A donor in a prolate valley

The masses along x, y and z are 1, 1 and 20. In effective atomic units H = ½p_x² + ½p_y² + 0.025p_z² − 1/r. Enclose E, the lowest level with L_z = m = 1 and odd parity under z → −z, in the 3D continuum.

Bounds are rounded outwards (lower ones down, upper ones up). Gaps and percentages come from the printed numbers.

Lowering every inverse mass to 0.05 leaves a Coulomb level with n = 3, so E ≥ −1/(2·0.05·3²) ≥ −1.1112. The kinetic energy contains 0.025(p_x² + p_y² + p_z²) and 0.475(p_x² + p_y²). Each can take part of the charge, as a Coulomb problem in 3 and 2 dimensions with n ≥ 3 and 3/2. Shares in the ratio 0.45 : 2.1375 give E ≥ −1/5.175 ≥ −0.1933. From above, the trial function r² e^(−λr) with nℓ = 3d has ⟨H⟩ = (83/280)λ² − (1/3)λ, and λ = 0.56 gives E ≤ −0.0937.

To prove E ≥ ε, show that H − ε has no negative eigenvalue. For a share t of the kinetic energy, write H − ε = [t(p² + λ²)/2 − 1/r] + W. The bracket is diagonal in the Sturmians, which are Coulomb functions with the common exponent λ and ⟨1/r⟩ = 1. Its entries are tλn − 1, with n = radial nodes + ℓ + 1, so only the first few are negative. W is a sum of squares ‖Xψ‖². Projecting each Xψ on a few Sturmians can only lower it, and leaves a finite matrix (Bazley–Fox).

Take t = 0.05, λ = 2.8 and ε = −0.1961, so that W = 0.475(p_x² + p_y²) + 0.0001. Drop the last term, which is positive. Let c₁ to c₉ be ψ's coefficients on (nℓ) = 3d, 4d, 5d, 5g, 6d, 6g, 7d, 7g, 7i. The bracket is nonnegative on all others, and on these it gives
  −0.58c₁² − 0.44c₂² − 0.3c₃² − 0.3c₄² − 0.16c₅² − 0.16c₆² − 0.02c₇² − 0.02c₈² − 0.02c₉².
Projected on n ≤ 6, the term in p_x² + p_y² adds
  2.268(c₁ + 0.3927c₂ − 0.04160c₃ + 0.5225c₄ − 0.08151c₅ + 0.1983c₆ − 0.04076c₇ + 0.07750c₈)²
  + 2.559(c₂ + 0.4498c₃ − 0.03060c₄ − 0.2076c₅ + 0.5049c₆ − 0.1038c₇ + 0.1974c₈)²
  + 2.558(c₃ − (√6/36)c₄ + (5√6/46)c₅ − (√15/138)c₆ − (13√6/138)c₇ + 0.4388c₈)²
  + 2.648(c₄ + (6√10/215)c₆ − 0.09721c₈ + 0.6679c₉)²
  + 1.487(c₅ − (√10/30)c₆ + (2/3)c₇ − (√55/30)c₈)²
  + 0.8660(c₆ + (√22/11)c₈ − (√770/154)c₉)²
  + 0.6650(c₇)²
  + 0.6650(c₈)²
  + 0.6650(c₉)².
The sum has the diagonal 1.69, 2.47, 2.78, 2.98, 1.63, 1.49, 1.47, 1.52, 1.85. Eliminating c₉ down to c₁ gives the pivots 1.85, 1.49, 1.26, 1.21, 0.936, 1.13, 0.938, 0.453, 0.030. With no negative pivots, E ≥ −0.1961.

Now every square is projected on n ≤ N + 1 and ℓ ≤ max ℓ + 1. The upper bound is Rayleigh–Ritz's on n ≤ N, with its own λ, and both are checked in interval arithmetic.
N | max ℓ | functions | λ | t | lower | upper | gap/binding | seconds, given λ
3 | 2 | 1 | 3.5 | 0.048 | −0.30 | −0.093 | 1.5 | 0.04
4 | 3 | 2 | 2.9 | 0.05 | −0.213 | −0.093 | 0.89 | 0.04
5 | 4 | 4 | 2.8 | 0.049 | −0.196 | −0.116 | 0.59 | 0.04
7 | 6 | 9 | 2.5 | 0.049 | −0.167 | −0.1271 | 0.29 | 0.05
9 | 8 | 16 | 2 | 0.049 | −0.147 | −0.1320 | 0.11 | 0.05
12 | 11 | 30 | 1.5 | 0.049 | −0.1375 | −0.1341 | 0.025 | 0.05
16 | 12 | 54 | 2 | 0.049 | −0.13615 | −0.13504 | 0.0082 | 0.05
22 | 14 | 98 | 2.5 | 0.043 | −0.13565 | −0.13534 | 0.0023 | 0.07
30 | 17 | 168 | 2 | 0.049 | −0.135547 | −0.135449 | 7.2e-4 | 0.1
42 | 21 | 310 | 2 | 0.049 | −0.1355083 | −0.1354975 | 8.0e-5 | 0.2
58 | 26 | 572 | 2.5 | 0.043 | −0.13550391 | −0.13550350 | 3.0e-6 | 0.7
The binding energy obeys 0.13550350 ≤ −E ≤ 0.13550391, and relative gaps use its lower end. The earlier lower bounds fall short of the best upper one by 720% (heaviest mass), 43% (split charge) and 45% (the worked projection).

At N = 42 and ε = −0.1355083, W = 0.4755(p_x² + p_y²) + 0.0005p_z² + 0.0375083. Without the term in p_x² + p_y², the bound is −1.13; without p_z², the bound is −0.13602.

Keeping only the lowest angular momenta, at N = 42 and the same λ, with t searched afresh:
max ℓ | its weight in ψ at N = 58 (uncertified) | lower | upper
2 | 0.5384 | none found | −0.093
4 | 0.2943 | none found | −0.117
6 | 0.1121 | −0.168 | −0.1276
8 | 0.0377 | −0.1437 | −0.1323
10 | 0.0120 | −0.1377 | −0.1342

The best Ritz function's moments (uncertified), with the first trial's in brackets, are ⟨1/r⟩ ≈ 0.271 (0.187), ⟨x² + y²⟩ ≈ 21.3 (25.5), ⟨z²⟩ ≈ 2.39 (19.1), ⟨p_x² + p_y²⟩ ≈ 0.221 (0.179) and ⟨p_z²⟩ ≈ 1.01 (0.134).

Other levels, bounded the same way:
sector | level | lower | upper | level − E ≥ | ≤
m = 0, even in z | 1 | −1.05117 | −1.05114 | −0.91567 | −0.91563
m = 0, odd in z | 1 | −0.51265 | −0.51264 | −0.37715 | −0.37713
m = 1, even in z | 1 | −0.18428 | −0.18427 | −0.04878 | −0.04876

Varying the mass along z:
mass along z | binding at least | at most
6 | 0.10328 | 0.10329
14 | 0.12632 | 0.12633
20 | 0.13550 | 0.13551
28 | 0.14374 | 0.14376